The equation of state of the Hubbard model on the two-leg ladder

Spin-½ electrons move on an infinite one-dimensional lattice with sites A and B in each cell. Each cell's bonds, with the far end's cell offset in brackets, are of two types:
  α (legs): A–A(1), B–B(1)
  β (rungs): A–B
Each site has three bonds.

  H = −Σ_bonds t T_ij + Σ_sites U d_i,

with T_ij = Σ_σ (c†_iσ c_jσ + h.c.), n_i = n_i↑ + n_i↓ and d_i = n_i↑ n_i↓. Here t = 1 and U = 4. Let e(n) be the ground-state energy per site at n electrons per site. What do bounds on it prove about the chemical potential, the charge gap at n = 1/2 and phase separation?

Bounds are rounded outwards (lower ones down, upper ones up), and the lines' intercepts down; a tiny safety margin can shift even round values. Percentages come from the printed numbers.

Lower bounds come from Anderson's argument. In a symmetry-averaged state equivalent terms have equal means, so one cell of H − μ Σ n_i has the same mean as any cluster operator h with the same total coefficient for each type of term. That mean is at least the lowest level of h over all particle numbers. All sites are equivalent. The coefficients are optimized on the sites A0 A1 B1 A2, and then on A0 B0 A1 B1 A2 B2 A3 B3, there with T_ij and S_i·S_j allowed on further pairs (S_i the spin at i), in 4 s a point. Sites are named by position, so B1 is site B of cell 1. Upper bounds are from matrix-product states of bond dimension up to 56. The gap between the two is given relative to the energy that the upper bound gains over uncorrelated sites, filled at random so as to minimize just the on-site terms.

At n = 1/2, with sites numbered from 1 as listed, the coefficients on four sites, at μ = −0.3, round to
  h = −2(T_12 + T_24)/2 − T_23 + 2.19(d_1 + d_4)/2 + 4.71 d_2 + 1.1 d_3 − 0.35(n_1 + n_4)/2 + 1.12 n_2 − 0.17 n_3.
With 0, 1, 2, … electrons the lowest levels are about 0.00, −1.38, −2.346, −2.332, −2.15, −1.32, −0.48, 2.82, 9.20. The proved minimum gives e ≥ [−2.3458 − 0.3]/2 ≥ −1.323.

The table's other lower bounds, including all those on 8 sites, come from separate certificates that are not shown. Unless stated otherwise, what follows uses the better lower bound in each row. Each certificate holds at every density, as a line of slope μ below e(n).
n | lower bound, 4 sites | lower bound, 8 sites | upper bound | uncorrelated sites | gap | the better bound's line
1/6 | −0.501 | −0.488 | −0.469 | 0 | 4.1% | −0.038 − 2.704n
1/4 | −0.751 | −0.712 | −0.662 | 0 | 7.6% | −0.089 − 2.495n
1/2 | −1.323 | −1.049 | −0.978 | 0 | 7.3% | −0.665 − 0.768n
3/4 | −1.292 | −1.068 | −0.952 | 0 | 12% | −1.162 + 0.125n
1 | −1.001 | −0.776 | −0.705 | 0 | 10% | −2.755 + 1.979n
7/6 | −0.562 | −0.327 | −0.226 | 0.667 | 11% | −3.824 + 2.997n
5/4 | −0.292 | −0.068 | 0.048 | 1.000 | 12% | −4.356 + 3.43n
Exactly, e(0) = 0 and e(2) = 4.

Since e is convex, its slopes on either side of n lie between those of any chords to a lower and a higher density. The best chords give:
  n = 1/6: μ ≥ (−0.488 − 0)/(1/6) ≥ −2.93 and μ ≤ (−0.662 + 0.488)/(1/12) ≤ −2.08
  n = 1/4: μ ≥ (−0.712 − 0)/0.25 ≥ −2.85 and μ ≤ (−0.978 + 0.712)/0.25 ≤ −1.06
  n = 1/2: μ ≥ (−1.049 + 0.662)/0.25 ≥ −1.55 and μ ≤ (−0.952 + 1.049)/0.25 ≤ 0.39
  n = 3/4: μ ≥ (−1.068 + 0.978)/0.25 ≥ −0.36 and μ ≤ (−0.705 + 1.068)/0.25 ≤ 1.46
  n = 1: μ ≥ (−0.776 + 0.952)/0.25 ≥ 0.70 and μ ≤ (0.048 + 0.776)/0.25 ≤ 3.30
  n = 7/6: μ ≥ (−0.327 + 0.705)/(1/6) ≥ 2.26 and μ ≤ (0.048 + 0.327)/(1/12) ≤ 4.50
  n = 5/4: μ ≥ (−0.068 + 0.705)/0.25 ≥ 2.54 and μ ≤ (4 + 0.068)/0.75 ≤ 5.43
The charge gap at n = 1/2, the jump of the slope, is at most 0.39 + 1.55 = 1.94. Chords cannot show that it is positive.

If two densities coexist, e is linear between them. That rules out these pairs, and any that enclose them:
  1/6 and 1/2: mixed with weights 3/4 and 1/4, they have energy at least −0.629, but e(1/4) ≤ −0.662;
  1/4 and 3/4: mixed with weights 1/2 and 1/2, they have energy at least −0.890, but e(1/2) ≤ −0.978;
  1/2 and 1: mixed with weights 1/2 and 1/2, they have energy at least −0.913, but e(3/4) ≤ −0.952;
  3/4 and 7/6: mixed with weights 2/5 and 3/5, they have energy at least −0.624, but e(1) ≤ −0.705;
  7/6 and 2: mixed with weights 9/10 and 1/10, they have energy at least 0.105, but e(5/4) ≤ 0.048.

At a given μ the density minimizes e − μn. A line a + sn and a trial value Φ of e − μn then require a + (s − μ)n ≤ Φ.
  At μ = −1.5 the state with n = 1/4 reaches −0.287, so n ≥ (−0.287 + 0.038)/(−2.704 + 1.5) ≥ 0.20 and n ≤ (−0.287 + 0.665)/(−0.768 + 1.5) ≤ 0.52.
  At μ = −0.5 the state with n = 1/2 reaches −0.728, so n ≥ (−0.728 + 0.089)/(−2.495 + 0.5) ≥ 0.32 and n ≤ (−0.728 + 1.162)/(0.125 + 0.5) ≤ 0.70.
  At μ = 1 the state with n = 1 reaches −1.705, so n ≥ (−1.705 + 1.162)/(0.125 − 1) ≥ 0.62 and n ≤ (−1.705 + 3.824)/(2.997 − 1) ≤ 1.07.
  At μ = 2 the state with n = 1 reaches −2.705, so n ≥ (−2.705 + 1.162)/(0.125 − 2) ≥ 0.82 and n ≤ (−2.705 + 3.824)/(2.997 − 2) ≤ 1.13.